One electron in BeH₃⁶⁺, with neighbouring nuclei 1.65 bohr apart

Nuclei of charges 4, 1, 1 and 1 are fixed with the last three 1.65 bohr from the first, along perpendicular axes. In atomic units and in the continuum, an electron has h = −∇²/2 − Σ Zₖ/rₖ. Bound its lowest level E.

Final and intermediate bounds are rounded outwards (lower ones down, upper ones up), with their coefficients rounded in the safe direction and distances between nuclei down. Gaps come from the printed bounds.

1. The united atom. With kinetic shares 4/7, 1/7, 1/7, 1/7, h is an average of atoms of charge 7, so E ≥ −7²/2 = −24.5.

2. A ball around each nucleus. For any vector field F, −∇² ≥ div F − F². Take F outward, of size Z(1 − x²) with x = r/a, in disjoint balls of radius a, and zero outside. In a ball that leaves the potential −W, with W ≤ Z²(1 − x²)²/2 + 2Zx/a + Σ Zₖ/(dₖ − ax), summed over the other nuclei at distances dₖ. That sum is convex, so it lies below its chord. The resulting quartic is convex for x ≥ 0.6, and below that x² − x⁴/2 ≥ 0.82x². Outside the balls the attraction is harmonic, so it peaks on a surface, where it's below W. Hence E ≥ −max W.
Nucleus 1, a = 0.99: the chord runs from 3/1.65 ≤ 1.819 to 3/0.66 ≤ 4.546, so
W ≤ 9.819 + 10.81x − 16x² + 8x⁴ ≤ max(9.819 + 10.81²/(4·13.12), 12.629) = 12.629.
Nuclei 2, 3 and 4, a = 0.66: the chord runs from 4/1.65 + 2/2.333 ≤ 3.282 to 4/0.99 + 2/1.673 ≤ 5.236, so
W ≤ 3.782 + 4.985x − x² + x⁴/2 ≤ max(3.782 + 0.6·4.985 − 0.36·0.82, 8.267) = 8.267.
So E ≥ −12.629.

3. A trial state. Put e^(−s) at nucleus 1, with s = 4r. Its kinetic energy is (1/2)·4², and its potential is 4·v(s), with v = 1/s − (1/s + 1)e^(−2s).
Charge 4 at the centre: v = 1.
Charge 3 at distance 1.65: s = 6.6 and v ≥ 0.15151.
So E ≤ (1/2)·4² − 4·(4 + 3·0.15151) ≤ −9.818.

Result: −12.629 ≤ E ≤ −9.818. Relative to the trial state's total binding, 9.818, the gaps are 150% (united atom) and 28.6% (balls). The nuclei repel by 12/1.65 + 3/(1.65√2) ≥ 8.558, so the total is at least −4.071, above the −8 of separated nuclei.

Second case. Nuclei of charges 4, 1, 1 and 1 are fixed with the last three 2 bohr from the first, along perpendicular axes.

1. The united atom. As in the last case.

2. A ball around each nucleus.
Nucleus 1, a = 1.2: the chord runs from 3/2 = 1.5 to 3/0.8 = 3.75, so
W ≤ 9.5 + 8.917x − 16x² + 8x⁴ ≤ max(9.5 + 8.917²/(4·13.12), 10.417) ≤ 11.016.
Nuclei 2, 3 and 4, a = 0.8: the chord runs from 4/2 + 2/2.828 ≤ 2.708 to 4/1.2 + 2/2.028 ≤ 4.320, so
W ≤ 3.208 + 4.112x − x² + x⁴/2 ≤ max(3.208 + 0.6·4.112 − 0.36·0.82, 6.82) = 6.82.
So E ≥ −11.016.

3. A trial state. Put e^(−s) at nucleus 1, with s = 4r. Its kinetic energy is (1/2)·4², and its potential is 4·v(s), with v = 1/s − (1/s + 1)e^(−2s).
Charge 4 at the centre: v = 1.
Charge 3 at distance 2: s = 8 and v ≥ 0.12499.
So E ≤ (1/2)·4² − 4·(4 + 3·0.12499) ≤ −9.499.

Result: −11.016 ≤ E ≤ −9.499. Relative to the trial state's total binding, 9.499, the gaps are 158% (united atom) and 16.0% (balls). The nuclei repel by 12/2 + 3/(2√2) ≥ 7.060, so the total is at least −3.956, above the −8 of separated nuclei.

Third case. Nuclei of charges 4, 1, 1 and 1 are fixed with the last three 3 bohr from the first, along perpendicular axes.

1. The united atom. As in the last case.

2. A ball around each nucleus.
Nucleus 1, a = 1.8: the chord runs from 3/3 = 1 to 3/1.2 = 2.5, so
W ≤ 9 + 5.945x − 16x² + 8x⁴ ≤ max(9 + 5.945²/(4·13.12), 6.945) ≤ 9.674.
Nuclei 2, 3 and 4, a = 1.2: the chord runs from 4/3 + 2/4.242 ≤ 1.805 to 4/1.8 + 2/3.042 ≤ 2.880, so
W ≤ 2.305 + 2.742x − x² + x⁴/2 ≤ max(2.305 + 0.6·2.742 − 0.36·0.82, 4.547) = 4.547.
So E ≥ −9.674.

3. A trial state. Put e^(−s) at nucleus 1, with s = 4r. Its kinetic energy is (1/2)·4², and its potential is 4·v(s), with v = 1/s − (1/s + 1)e^(−2s).
Charge 4 at the centre: v = 1.
Charge 3 at distance 3: s = 12 and v ≥ 0.083333.
So E ≤ (1/2)·4² − 4·(4 + 3·0.083333) ≤ −8.999.

Result: −9.674 ≤ E ≤ −8.999. Relative to the trial state's total binding, 8.999, the gaps are 172% (united atom) and 7.5% (balls). The nuclei repel by 12/3 + 3/(3√2) ≥ 4.707, so the total is at least −4.967, above the −8 of separated nuclei.